Electrons at fillings 2/9, 2/7 and 3/7 of the n = 3 Landau level, with bare Coulomb repulsion

Spin-polarized electrons on the infinite plane are confined to the n = 3 Landau level, with ν particles per flux quantum. Lengths are in magnetic lengths ℓ, and energies in e²/ℓ. The pair potential is v(r) = 1/r, with transform v̂(k) = 2π/k. The level's form factor is F = 1 − (3/2)x + (3/8)x² − (1/48)x³, with x = k². We bound ε, the least interaction energy per particle less the uniform mean field, in this projected model.

Bounds are rounded outwards: lower ones and their terms down, and upper ones (the trial states' energies) up. Gaps and percentages come from the printed numbers.

The guiding centres Rⱼ have a structure factor s = ⟨|Σⱼ exp(ik·Rⱼ)|²⟩/N ≥ 0, averaged over angles and without the mean density's peak. Write x = k² and [f] = ∫s f exp(−x/2) dx. A particle has on average aₘ = 2ν − 2(−1)ᵐ + [Lₘ] ≥ 0 partners of relative angular momentum m, with Laguerre's Lₘ(x). The statistics make aₘ = 0 for even m. With U = (1 − (3/2)x + (3/8)x² − (1/48)x³)²/(2√x), ε = ε₀ + [U]/2, where ε₀ = −½∫U exp(−x/2) dx = −0.35984, rounded down. Since s ≥ 0, any W ≤ U has [W] ≤ [U]. A certificate is a W whose moment the constraints bound from below. Interval arithmetic proves each inequality for all x > 0.

Those are the pair constraints. For three-fermion operators O, ⟨O†O + OO†⟩ ≥ 0 gives matrix conditions on the same unknowns. T2 is for a pair with odd m and a hole with angular momentum j about it, up to some m + j. Its diagonal is aₘ/4 + [ψ] ≥ 1, where ψ = 2(i!/(i + l)!) xˡ Lᵢ⁽ˡ⁾(x)² exp(−x/2), i = min(m, j) and l = |m − j|. T1 is for three particles, up to some total angular momentum, and starts with 3a₁ + a₃ ≥ 16 − 16/(3ν).

ν = 2/9.
W = 0.065L₀ + 0.0301L₂ + 0.0069L₃ + 0.0316L₄ + 0.0159L₅ + 0.0472L₆ + 0.0095L₇ = 0.2062 − 0.6365x + 1.3069x²/2 − 1.5688x³/6 + 1.1516x⁴/24 − 0.4986x⁵/120 + 0.1137x⁶/720 − 0.0095x⁷/5040 ≤ U

x | 0.5 | 0.8 | 2 | 4.2 | 7 | 10 | 15
U | 0.0823 | 0.0005 | 0.1571 | 0.0127 | 0.5651 | 1.124 | 7.141
W | 0.0215 | −0.0003 | 0.0999 | 0.0123 | 0.4880 | 1.120 | 5.901

So [W] = 0.2832 − 0.4124ν + 0.0069a₃ + 0.0159a₅ + 0.0095a₇, and ε ≥ −0.35984 + 0.09577 = −0.26407.

ν = 2/7. Use T2 for m = 3 and j = 0, with ψ = (1/3)x³ exp(−x/2). The optimum with pair constraints alone violates it, with a₃/4 + [ψ] = 0.958.
W = 0.0517L₀ + 0.0276L₂ + 0.0012L₃ + 0.0257L₄ + 0.0104L₅ + 0.0438L₆ + 0.0076L₇ + 0.0048ψ = 0.168 − 0.5296x + 1.106x²/2 − 1.35x³/6 + 1.0007x⁴/24 − 0.4328x⁵/120 + 0.097x⁶/720 − 0.0076x⁷/5040 + 0.0048ψ ≤ U

x | 0.5 | 0.9 | 2 | 4.6 | 7 | 10.5 | 15
U | 0.0823 | 0.0020 | 0.1571 | 0.00001 | 0.5651 | 0.9464 | 7.141
W | 0.0160 | 0.0013 | 0.0857 | −0.0003 | 0.5019 | 0.9453 | 6.241

So [W] = 0.264 − 0.336ν + 0.0104a₅ + 0.0076a₇ + 0.0048(a₃/4 + [ψ] − 1), and ε ≥ −0.35984 + 0.08400 = −0.27584.

ν = 3/7. Use T2 for m = 5 and j = 4, with ψ = (2/5)x(5 − 10x + 5x² − (5/6)x³ + (1/24)x⁴)² exp(−x/2). The optimum with pair constraints alone violates it, with a₅/4 + [ψ] = 0.574.
W = 0.0449L₀ + 0.0276L₂ + 0.0214L₄ + 0.007275L₅ + 0.0404L₆ + 0.0049L₇ + 0.0075ψ = 0.146475 − 0.453875x + 0.93765x²/2 − 1.13785x³/6 + 0.835275x⁴/24 − 0.352575x⁵/120 + 0.0747x⁶/720 − 0.0049x⁷/5040 + 0.0075ψ ≤ U

x | 0.5 | 0.8 | 2 | 4.6 | 7 | 10.2 | 15
U | 0.0823 | 0.0005 | 0.1571 | 0.00001 | 0.5651 | 1.064 | 7.141
W | 0.0167 | −0.0003 | 0.0684 | −0.0003 | 0.5026 | 1.062 | 7.125

So [W] = 0.25175 − 0.29295ν + 0.0054a₅ + 0.0049a₇ + 0.0075(a₅/4 + [ψ] − 1), and ε ≥ −0.35984 + 0.06310 = −0.29674.

Upper bounds come from Hartree–Fock states. Uniform occupation gives νε₀, and each density wave adds its direct energy less its exchange.

State | ν = 2/9 | ν = 2/7 | ν = 3/7
uniform occupation | −0.0799 | −0.1028 | −0.1542
stripes | −0.2193 (period 7) | −0.2372 (period 7) | −0.2678 (period 7.2)
triangular Wigner crystal | −0.2084 | −0.2134 | −0.2497
triangular crystal of 2-particle bubbles | −0.2371 | −0.2417 | −0.2479
triangular crystal of 3-particle bubbles | −0.2209 | −0.2480 | −0.2644
triangular crystal of 4-particle bubbles | −0.1822 | −0.2293 | −0.2691
triangular crystal of 5-particle bubbles | – | −0.1984 | −0.2639

Optimized lower bounds follow, first from the pair constraints up to a given m, and last with one group of them left out.

Constraints | ν = 2/9 | ν = 2/7 | ν = 3/7 | Time
s ≥ 0 alone | −0.3599 | −0.3599 | −0.3599 | –
m ≤ 1 | −0.3599 | −0.3599 | −0.3599 | 0.05 s
m ≤ 3 | −0.3599 | −0.3599 | −0.3599 | 0.06 s
m ≤ 5 | −0.3599 | −0.3599 | −0.3599 | 0.06 s
m ≤ 7 | −0.2637 | −0.2759 | −0.2979 | 0.1 s
m ≤ 11 | −0.2550 | −0.2718 | −0.2975 | 0.1 s
m ≤ 15 | −0.2548 | −0.2717 | −0.2974 | 0.1 s
m ≤ 19 | −0.2547 | −0.2717 | −0.2974 | 0.1 s
pairs and T1 to 15 | −0.2547 | −0.2717 | −0.2890 | 0.3 s
pairs and T2 to 4 | −0.2547 | −0.2715 | −0.2974 | 0.2 s
pairs and T2 to 10 | −0.2540 | −0.2672 | −0.2879 | 0.4 s
pairs and T1 to 15 and T2 to 16 | −0.2533 | −0.2663 | −0.2857 | 1.5 s
m ≤ 19 without the statistics' zeros | −0.2549 | −0.2717 | −0.2974 | –
m ≤ 19 without aₘ ≥ 0 | −0.2785 | −0.2852 | −0.3001 | –

With gaps relative to the best trial state's gain over uniform occupation:
At ν = 2/9, −0.2533 ≤ ε ≤ −0.2371 (10%); T1 and T2 close 8.0% of the gap that pairs leave.
At ν = 2/7, −0.2663 ≤ ε ≤ −0.2480 (13%); T1 and T2 close 23% of the gap that pairs leave.
At ν = 3/7, −0.2857 ≤ ε ≤ −0.2691 (14%); T1 and T2 close 41% of the gap that pairs leave.

The first amplitudes at the relaxations' optima are uncertified, and 0 means under 0.0005.

m | 1 | 3 | 5 | 7
pseudopotential Vₘ | 0.325 | 0.288 | 0.264 | 0.226
ν = 2/9: aₘ with pair constraints | 0.89 | 0 | 0 | 0
with T1 and T2 | 0.96 | 0 | 0 | 0
in the best trial state | 1.00 | 0.02 | 0.12 | 0.41
ν = 2/7: aₘ with pair constraints | 1.57 | 0 | 0 | 0
with T1 and T2 | 1.40 | 0.21 | 0 | 0
in the best trial state | 1.50 | 0.52 | 0.16 | 0.48
ν = 3/7: aₘ with pair constraints | 2.00 | 1.31 | 0 | 0
with T1 and T2 | 1.85 | 1.13 | 0.77 | 0.47
in the best trial state | 1.84 | 1.15 | 1.10 | 1.25